Limits on short-range order in an alloy on the fcc lattice

The infinite fcc lattice consists of the integer points (x, y, z) with x + y + z even, with metric R² = x² + y² + z². A fraction θ of the sites hold solute atoms (n = 1), and the rest host atoms (n = 0). Each symmetry class of pairs has a mean P = ⟨nᵢnⱼ⟩ and a Warren–Cowley parameter α = (P − θ²)/(θ − θ²).

class | R² | example | pairs per site
1 | 2 | (0,0,0) to (1,1,0) | 6
2 | 4 | (0,0,0) to (2,0,0) | 3
4 | 8 | (0,0,0) to (2,2,0) | 6

Bound α₄ from both sides, over all arrangements with (θ, α₁, α₂) = (1/5, 0.5, 0.35), (1/5, 0.05, 0.4), (1/2, −0.1, −0.05), (1/4, 0.05, −0.3), (2/5, −0.25, 0.7), (1/4, 0.1, −0.2), (1/4, −0.2, 0.05), (2/5, −0.25, 0.4) or (1/3, −0.2, 0).

An inequality that holds in every state of a small cluster can be averaged over all the cluster's symmetry images. That makes it a linear constraint on the moments (θ, P₁, P₂, P₄) in any configuration, periodic or not. Below, a, b, c, … are the values on a cluster's sites, in order, and brackets give the classes of their pairs. Coexisting domains of periodic structures attain any weighted mean of their moments.

For (1/5, 0.5, 0.35), P = (1 + 4α)/25.
Trivially P₁ ≥ 0, so α₁ ≥ −1/4. Let I be solute atoms only at (0,0,0), with periods (2,2,0), (2,0,2), (0,2,2) (8-site cell, space group Fm-3m), with moments (1/8, 0, 0, 1/8). Let II be solute atoms only where 2x + z ≡ 0 mod 4 (4-site cell, D0₂₂ order), with moments (1/4, 0, 1/6, 1/12). The mixture (2/5) I + (3/5) II attains it.
On the pair a (0,0,0), b (1,1,0) [in class 1], L₁ = ⟨a(1−b)⟩ = θ − P₁ ≥ 0.
P₁ = θ − L₁ ≤ 1/5, so α₁ ≤ 1. Let III be the pure host, with moments (0, 0, 0, 0). Let IV be the pure solute, with moments (1, 1, 1, 1). The mixture (4/5) III + (1/5) IV attains it.

Now fix α₁ = 0.5, so that P₁ = 3/25.
On the right triangle a (0,0,0), b (2,0,0), c (1,1,0) [ac, bc in class 1; ab in 2], the integer N = a+b−c has ⟨N⟩ = θ and ⟨N²⟩ = 3θ − 4P₁ + 2P₂, so N(N−1) ≥ 0 gives L₂ = θ − 2P₁ + P₂ ≥ 0.
P₂ = 2P₁ + L₂ − θ ≥ 1/25, so α₂ ≥ 0. Let V be solute atoms only where x + y − z ≡ 0 mod 4 (2-site cell, L1₁ order), with moments (1/2, 1/4, 0, 1/2). The mixture (16/25) III + (8/25) V + (1/25) IV attains it.
On (0,0,0), (2,0,0) [in class 2], L₃ = ⟨b(1−a)⟩ = θ − P₂ ≥ 0.
P₂ = θ − L₃ ≤ 1/5, so α₂ ≤ 1. Let VI be solute atoms only at (0,0,0), with periods (2,0,0), (0,2,0), (0,0,2) (4-site cell, L1₂ order), with moments (1/4, 0, 1/4, 1/4). The mixture (14/25) III + (8/25) VI + (3/25) IV attains it.

Now fix α₂ = 0.35, so that P₁ = 3/25 and P₂ = 12/125.
On (0,0,0), (1,1,0), (2,2,0) [ab, bc in 1; ac in 4], (a−b+c)(a−b+c−1) ≥ 0 gives L₄ = θ − 2P₁ + P₄ ≥ 0.
P₄ = 2P₁ + L₄ − θ ≥ 1/25, so α₄ ≥ 0. Let VII be solute atoms only where 5x − z ≡ 0, 1, 2, 5, 6, 19, 20 mod 23 (23-site cell, space group C2/m), with moments (7/23, 11/69, 3/23, 5/138). Let VIII be solute atoms only where x − 4y − z ≡ 0, 1, 3, 5, 6, 8, 17 mod 19 (19-site cell, space group C2/m), with moments (7/19, 9/38, 10/57, 2/19). Let IX be solute atoms only where z ≡ 0, 1 mod 4 (4-site cell, space group P4/nmm), with moments (1/2, 1/3, 1/3, 1/6). The mixture (1021/2375) III + (598/2375) VII + (34/125) VIII + (22/475) IX only reaches 13/380.
On (0,0,0), (2,2,0) [in class 4], L₅ = ⟨b(1−a)⟩ = θ − P₄ ≥ 0.
P₄ = θ − L₅ ≤ 1/5, so α₄ ≤ 1. The mixture (153/250) III + (14/125) VI + (26/125) V + (17/250) IV attains it. These bounds on α₄ span 80% of a lone pair's range, −1/4 to 1.

For (1/5, 0.05, 0.4), P = (1 + 4α)/25, so P₁ = 6/125 and P₂ = 13/125.
On the tetrahedron a (0,0,0), b (2,0,0), c (0,2,0), d (0,0,2) [ab, ac, ad in 2; bc, bd, cd in 4], N = b+c+d−a has ⟨N⟩ = 2θ and ⟨N²⟩ = 4θ − 6P₂ + 6P₄, so N(N−1) ≥ 0 gives L₆ = θ − 3P₂ + 3P₄ ≥ 0.
P₄ = (3P₂ + L₆ − θ)/3 ≥ 14/375, so α₄ ≥ −1/60. Let X be solute atoms only where 2y − z ≡ 0, 3 mod 8 (8-site cell, space group C2/m), with moments (1/4, 1/48, 1/12, 0). Let XI be solute atoms only where 2x + z ≡ 0, 1 mod 4 (4-site cell, chalcopyrite-like order), with moments (1/2, 1/6, 1/3, 1/6). The mixture (53/125) III + (44/125) X + (51/250) XI + (1/50) IX attains it.
P₄ = θ − L₅ ≤ 1/5, so α₄ ≤ 1. Let XII be solute atoms only at (0,0,0), with periods (1,0,1), (1,2,−1), (−1,2,1) (4-site cell, space group Cmmm), with moments (1/4, 1/24, 0, 1/4). Let XIII be solute atoms only where y ≡ 0 mod 2 (2-site cell, L1₀ order), with moments (1/2, 1/6, 1/2, 1/2). The mixture (49/125) III + (4/125) VI + (48/125) XII + (24/125) XIII attains it. These bounds on α₄ span 81% of a lone pair's range, −1/4 to 1.

For (1/2, −0.1, −0.05), P = (1 + α)/4, so P₁ = 9/40 and P₂ = 19/80.
On (2,0,0), (0,2,0), (0,0,2) [all pairs in class 4], (a+b+c−1)(a+b+c−2) ≥ 0 gives L₇ = 1 − 3θ + 3P₄ ≥ 0.
P₄ = (3θ + L₇ − 1)/3 ≥ 1/6, so α₄ ≥ −1/3. Let XIV be solute atoms only where x − z ≡ 0, 1 mod 4 (4-site cell, space group Pmmn), with moments (1/2, 1/4, 1/6, 1/6). The mixture (29/80) XI + (23/40) XIV + (1/16) IX attains it.
P₄ = θ − L₅ ≤ 1/2, so α₄ ≤ 1. The mixture (7/320) III + (69/160) XIII + (21/40) V + (7/320) IV attains it. These bounds on α₄ span 67% of a lone pair's range, −1 to 1.

For (1/4, 0.05, −0.3), P = (1 + 3α)/16, so P₁ = 23/320 and P₂ = 1/160.
On the centred square a (0,0,0), b (2,0,0), c (1,1,0), d (0,2,0), e (2,2,0) [ac, bc, cd, ce in 1; ab, ad, be, de in 2; ae, bd in 4], N = a+b−c+d+e has ⟨N⟩ = 3θ and ⟨N²⟩ = 5θ − 8P₁ + 8P₂ + 4P₄, so N(N−1) ≥ 0 gives L₈ = θ − 4P₁ + 4P₂ + 2P₄ ≥ 0.
P₄ = (4P₁ + L₈ − θ − 4P₂)/2 ≥ 1/160, so α₄ ≥ −3/10. Let XV be solute atoms only at (0,−2,0), (1,−1,0), (0,0,0), (3,3,0), (0,−1,1), (−1,0,1), (1,2,3), (0,3,3), with periods (4,4,0), (4,0,4), (0,4,4) (64-site cell, space group R-3m), with moments (1/8, 3/64, 1/64, 0). Let XVI be solute atoms only at (0,0,0), (3,0,1), (0,1,1), (1,1,2), with periods (2,2,2), (2,−2,2), (−2,2,2) (16-site cell, space group C2/m), with moments (1/4, 1/16, 0, 0). Let XVII be solute atoms only at (0,0,0), (4,0,0), (1,1,0), (0,4,0), (0,−1,1), (−1,0,1), (0,0,4), with periods (2,2,−2), (1,1,4), (−1,4,1) (25-site cell, space group R-3m), with moments (7/25, 3/25, 1/25, 1/50). Let XVIII be solute atoms only where x + y − z ≡ 0 mod 3 (3-site cell, space group P-3m1), with moments (1/3, 1/6, 0, 1/6). The mixture (4/85) XV + (27/34) XVI + (75/544) XVII + (57/2720) XVIII attains it.
P₄ = θ − L₅ ≤ 1/4, so α₄ ≤ 1. The mixture (3/16) III + (5/8) XII + (1/80) XIII + (7/40) V attains it. These bounds on α₄ span 98% of a lone pair's range, −1/3 to 1.

For (2/5, −0.25, 0.7), P = (4 + 6α)/25, so P₁ = 1/10 and P₂ = 41/125.
On (0,0,0), (2,0,0), (0,2,0) [ab, ac in 2; bc in 4], (b+c−a)(b+c−a−1) ≥ 0 gives L₉ = θ − 2P₂ + P₄ ≥ 0.
P₄ = 2P₂ + L₉ − θ ≥ 32/125, so α₄ ≥ 2/5. The mixture (2/5) VI + (54/125) XI + (21/125) XIII attains it.
P₄ = θ − L₅ ≤ 2/5, so α₄ ≤ 1. Let XIX be solute atoms only at (0,0,0), (1,1,0), (1,1,2), with periods (2,2,0), (2,0,2), (0,2,2) (8-site cell, space group I4/mmm), with moments (3/8, 1/12, 1/4, 3/8). The mixture (14/125) VI + (72/125) XIX + (39/125) XIII attains it. These bounds on α₄ span 36% of a lone pair's range, −2/3 to 1. They rule out α₄ = 0.

For (1/4, 0.1, −0.2), P = (1 + 3α)/16, so P₁ = 13/160 and P₂ = 1/40.
Trivially P₄ ≥ 0, so α₄ ≥ −1/3. Let XX be solute atoms only at (0,0,0), (1,3,0), (1,0,1), (0,3,1), with periods (2,0,0), (0,4,0), (0,0,4) (16-site cell, space group P4₂/mcm), with moments (1/4, 5/48, 1/12, 0). The mixture (4/85) XV + (571/1020) XVI + (67/340) XX + (10/51) XVII only reaches −239/765.
P₄ = θ − L₅ ≤ 1/4, so α₄ ≤ 1. The mixture (21/80) III + (19/40) XII + (1/20) XIII + (17/80) V attains it. These bounds on α₄ span 100% of a lone pair's range, −1/3 to 1.

For (1/4, −0.2, 0.05), P = (1 + 3α)/16, so P₁ = 1/40 and P₂ = 23/320.
Trivially P₄ ≥ 0, so α₄ ≥ −1/3. Let XXI be solute atoms only where 3x + 2y − z ≡ 0, 1 mod 8 (8-site cell, space group C2/c), with moments (1/4, 1/24, 0, 1/24). The mixture (69/80) X + (3/40) XXI + (1/16) XVI only reaches −19/60.
On a (2,0,0), b (1,1,0), c (0,2,0), d (1,0,1), e (0,1,1), f (2,1,1), g (1,2,1), k (0,0,2), l (1,1,2), add these lines, whose means follow the arrows:
  2(a + c + k) − 12(b + d + e + f + g + l) → −66θ
  12(bd + be + bf + bg + de + df + dl + eg + el + fg + fl + gl) + 10(af + cg + kl) + 7(ab + ad + bc + ce + dk + ek) → 216P₁
  12(bl + dg + ef) → 36P₂
  −6(ac + ak + ck) → −18P₄
  ag + al + cf + cl + fk + gk − 2(ae + bk + cd) → 0, in a further class 3, with R² = 6
Over 2⁹ states the least sum is −12, so L₁₀ = 2 − 11θ + 36P₁ + 6P₂ − 3P₄ ≥ 0.
P₄ = (2 − 11θ + 36P₁ + 6P₂ − L₁₀)/3 ≤ 31/160, so α₄ ≤ 7/10. The mixture (27/80) II + (1/16) VI + (3/5) XII attains it. These bounds on α₄ span 78% of a lone pair's range, −1/3 to 1.

For (2/5, −0.25, 0.4), P = (4 + 6α)/25, so P₁ = 1/10 and P₂ = 32/125.
P₄ = (3P₂ + L₆ − θ)/3 ≥ 46/375, so α₄ ≥ −7/45. Let XXII be solute atoms only where 3x − z ≡ 0, 2, 5, 7 mod 12 (12-site cell, space group P2₁/m), with moments (1/3, 1/18, 1/6, 1/18). The mixture (34/125) II + (24/125) XXII + (67/125) XI attains it.
On a cluster of 18 sites, optimized weights (not listed), checked on all 2¹⁸ states, give L₁₁ = 15 − 54θ + 60P₁ + 10P₂ − 6P₄ ≥ 0.
P₄ = (15 − 54θ + 60P₁ + 10P₂ − L₁₁)/6 ≤ 49/150, so α₄ ≤ 25/36. Let XXIII be solute atoms only where 4x + 3y − 2z ≡ 0, 1, 3, 5, 9 mod 12 (12-site cell, space group F222), with moments (5/12, 1/9, 2/9, 2/9). The mixture (67/125) XIX + (99/250) XXIII + (17/250) XIII only reaches 163/240. These bounds on α₄ span 51% of a lone pair's range, −2/3 to 1.

For (1/3, −0.2, 0), P = (1 + 2α)/9, so P₁ = 1/15 and P₂ = 1/9.
On the regular tetrahedron a (0,0,0), b (2,2,0), c (2,0,2), d (0,2,2) [all pairs in class 4], N = a+b+c+d has ⟨N⟩ = 4θ and ⟨N²⟩ = 4θ + 12P₄, so (N−1)(N−2) ≥ 0 gives L₁₂ = 1 − 4θ + 6P₄ ≥ 0.
P₄ = (4θ + L₁₂ − 1)/6 ≥ 1/18, so α₄ ≥ −1/4. Let XXIV be solute atoms only where x − z ≡ 0 mod 3 (3-site cell, space group Immm), with moments (1/3, 1/18, 1/9, 1/18). The mixture (8/105) XVI + (31/35) XXIV + (4/105) IX attains it.
On a cluster of 18 sites, optimized weights (not listed), checked on all 2¹⁸ states, give L₁₃ = 15 − 68θ + 120P₁ + 20P₂ − 12P₄ ≥ 0.
P₄ = (15 − 68θ + 120P₁ + 20P₂ − L₁₃)/12 ≤ 23/108, so α₄ ≤ 11/24. Let XXV be solute atoms only at (0,0,0), (2,0,0), (0,1,1), (0,2,2), (1,3,2), (0,0,4), (1,0,5), with periods (2,0,2), (0,4,0), (−2,2,4) (24-site cell, space group C2/m), with moments (7/24, 1/24, 1/12, 11/72). Let XXVI be solute atoms only where 4x + 3y − 2z ≡ 0, 1, 4, 9 mod 12 (12-site cell, space group Fddd), with moments (1/3, 1/18, 1/9, 1/12). Let XXVII be solute atoms only where 3x + 5y − z ≡ 0, 4 mod 12 (6-site cell, space group C2/m), with moments (1/3, 1/12, 0, 7/36). The mixture (4/15) XXV + (1/5) XXVI + (4/15) XXVII + (4/15) XIX only reaches 53/120. These bounds on α₄ span 47% of a lone pair's range, −1/2 to 1.

The searches whose results were kept took 6 s.